The third heavy-hole miniband of a GaAs/AlGaAs superlattice with ten layers in 19.8 nm

At zero in-plane momentum, a heavy hole's envelope u(z) has H = −(d/dz) p (d/dz) + V, with p = (38.1/m) meV nm² for a relative mass m. These model layers repeat without end:

layer | material | d (nm) | V (meV) | m
1 | Al0.3Ga0.7As | 0.8 | 150 | 0.38
2 | GaAs | 3.5 | 0 | 0.35
3 | Al0.2Ga0.8As | 1.2 | 100 | 0.37
4 | GaAs | 3.5 | 0 | 0.35
5 | Al0.2Ga0.8As | 0.8 | 100 | 0.37
6 | GaAs | 3 | 0 | 0.35
7 | Al0.2Ga0.8As | 1.5 | 100 | 0.37
8 | Al0.1Ga0.9As | 2.5 | 50 | 0.36
9 | Al0.4Ga0.6As | 0.5 | 200 | 0.39
10 | Al0.1Ga0.9As | 2.5 | 50 | 0.36

Enclose miniband 3 for all Bloch vectors, in meV.

All bounds are rounded outwards (lower ones down, upper ones up). Widths, gaps and percentages come from the printed bounds.

A free (Neumann) cut lets u jump, so it can only lower the levels. A hard (Dirichlet) one forces u = 0, and can only raise them. Neither leaves any dependence on the Bloch vector. Cutting all ten interfaces leaves boxes with levels V + p(jπ/d)², from j = 0 if free and j = 1 if hard. Here p ≈ 100.26, 108.857, 102.973, 108.857, 102.973, 108.857, 102.973, 105.8, 97.69, 105.8 and pπ²/d² ≈ 1546, 87.70, 705.8, 87.70, 1588, 119.4, 451.7, 167.1, 3857, 167.1. Rounded outwards, the free levels start 0, 0, 0, 50 and the hard ones 88, 88, 120, 218.

Cutting through the middles of layers 1, 3, 5, 7 and 9 leaves five wells.

between layers | lowest free levels ≥ | lowest hard levels ≤
1 and 3 | 20.87, 98.95 | 53.73, 214.90
3 and 5 | 17.84, 92.11 | 53.74, 214.90
5 and 7 | 22.17, 110.81 | 64.59, 257.48
7 and 9 | 69.22 | 136.65
9 and 1 | 71.80 | 154.43

Sorted, these put miniband 3 in [22.17, 64.59] and miniband 4 above 69.22, which proves a gap between them.

Each level is certified by a count. A layer's solution with end values u and w gives ⟨H − E⟩ = a(u² + w²) − 2buw, where q = √(|E − V|/p), a = pq cot qd and b = pq/sin qd (hyperbolic if E < V). Adding these forms gives an exact Schur complement, a cyclic matrix in which neighbouring interfaces couple by −b (the last by +b if u is antiperiodic). So the levels below E number Σ ⌊qd/π⌋, over layers with E > V, plus that matrix's negative pivots (Wittrick–Williams).

By Floquet theory the bottom of miniband 3 is the third periodic level. At E = 48.25, with p and q unrounded in the later columns:

layer | E − V | q | qd | a | b
1 | −101.75 | 1.0074 | 0.806 | 151.356 | 112.724
2 | 48.25 | 0.6658 | 2.330 | −68.796 | 99.926
3 | −51.75 | 0.7089 | 0.851 | 105.576 | 76.273
4 | 48.25 | 0.6658 | 2.330 | −68.796 | 99.926
5 | −51.75 | 0.7089 | 0.567 | 142.229 | 122.067
6 | 48.25 | 0.6658 | 1.997 | −32.931 | 79.604
7 | −51.75 | 0.7089 | 1.063 | 92.762 | 57.236
8 | −1.75 | 0.1286 | 0.321 | 43.782 | 41.613
9 | −151.75 | 1.2463 | 0.623 | 220.045 | 183.289
10 | −1.75 | 0.1286 | 0.321 | 43.782 | 41.613

From the interface before layer 1, the diagonal is 195.138, 82.560, 36.780, 36.780, 73.433, 109.298, 59.831, 136.544, 263.827, 263.827 and the corner entry −41.613. These rounded entries have pivots 195, 17.4, −536, 47.6, −136, 219, 30.9, 30.4, 207, 0.72, of the same signs as the exact ones, so the count is 0 + 2 = 2 and the bottom is above 48.25.

The top of miniband 3 is the third antiperiodic level. At E = 48.8:

layer | E − V | q | qd | a | b
1 | −101.2 | 1.0047 | 0.804 | 151.221 | 112.788
2 | 48.8 | 0.6695 | 2.343 | −71.046 | 101.783
3 | −51.2 | 0.7051 | 0.846 | 105.375 | 76.366
4 | 48.8 | 0.6695 | 2.343 | −71.046 | 101.783
5 | −51.2 | 0.7051 | 0.564 | 142.088 | 122.135
6 | 48.8 | 0.6695 | 2.009 | −34.121 | 80.477
7 | −51.2 | 0.7051 | 1.058 | 92.522 | 57.343
8 | −1.2 | 0.1065 | 0.266 | 43.329 | 41.837
9 | −151.2 | 1.2441 | 0.622 | 219.958 | 183.331
10 | −1.2 | 0.1065 | 0.266 | 43.329 | 41.837

From the interface before layer 1, the diagonal is 194.550, 80.175, 34.329, 34.329, 71.042, 107.967, 58.401, 135.851, 263.287, 263.287 and the corner entry 41.837. These rounded entries have pivots 195, 14.8, −666, 43.1, −169, 196, 25.4, 6.2, −19.6, 123, of the same signs as the exact ones, so the count is 0 + 3 = 3 and the top is below 48.8.

Bisecting on the same count gives the levels for each choice of cut:

cut at | bottom ≥ | top ≤ | excess over the last row's width | time
every interface | 0 | 120 | 2.2×10⁴% | –
every barrier | 22.17 | 64.59 | 7770% | 0.6 s
middle of layer 1 only | 47.20 | 52.29 | 844% | 0.1 s on average
middle of layer 2 only | 34.6 | 78.8 | 8100% | –
middle of layer 3 only | 42.08 | 51.53 | 1653% | –
middle of layer 4 only | 43.8 | 79.6 | 6542% | –
middle of layer 5 only | 35.8 | 49.6 | 2460% | –
middle of layer 6 only | 37.0 | 78.4 | 7581% | –
middle of layer 7 only | 45.40 | 55.07 | 1694% | –
middle of layer 8 only | 47.74 | 49.34 | 197% | –
middle of layer 9 only | 48.239 | 48.803 | 4.6% | –
middle of layer 10 only | 48.095 | 49.030 | 73% | –
no cut | 48.253 | 48.792 | – | 0.1 s

The free cut in layer 5 loses about 12 at the bottom. Adding γu² just after it and subtracting γu² just before it changes nothing in the uncut crystal, but makes the bound 47.583 at γ = 860, 48.253 at γ = 1700 and 48.038 at γ = 3400 meV nm. These γ are chosen from the uncut crystal's edge state, as about half, once and twice its p(du/dz)/u ≈ 1717 there.

With no cut, the bottom is also at most 48.254 and the top at least 48.791, so the width lies in [0.537, 0.539]. Miniband 2 ends in [33.619, 33.620], so the gap below lies in [14.633, 14.635]. Miniband 4 starts in [79.590, 79.591], so the gap above lies in [30.798, 30.800].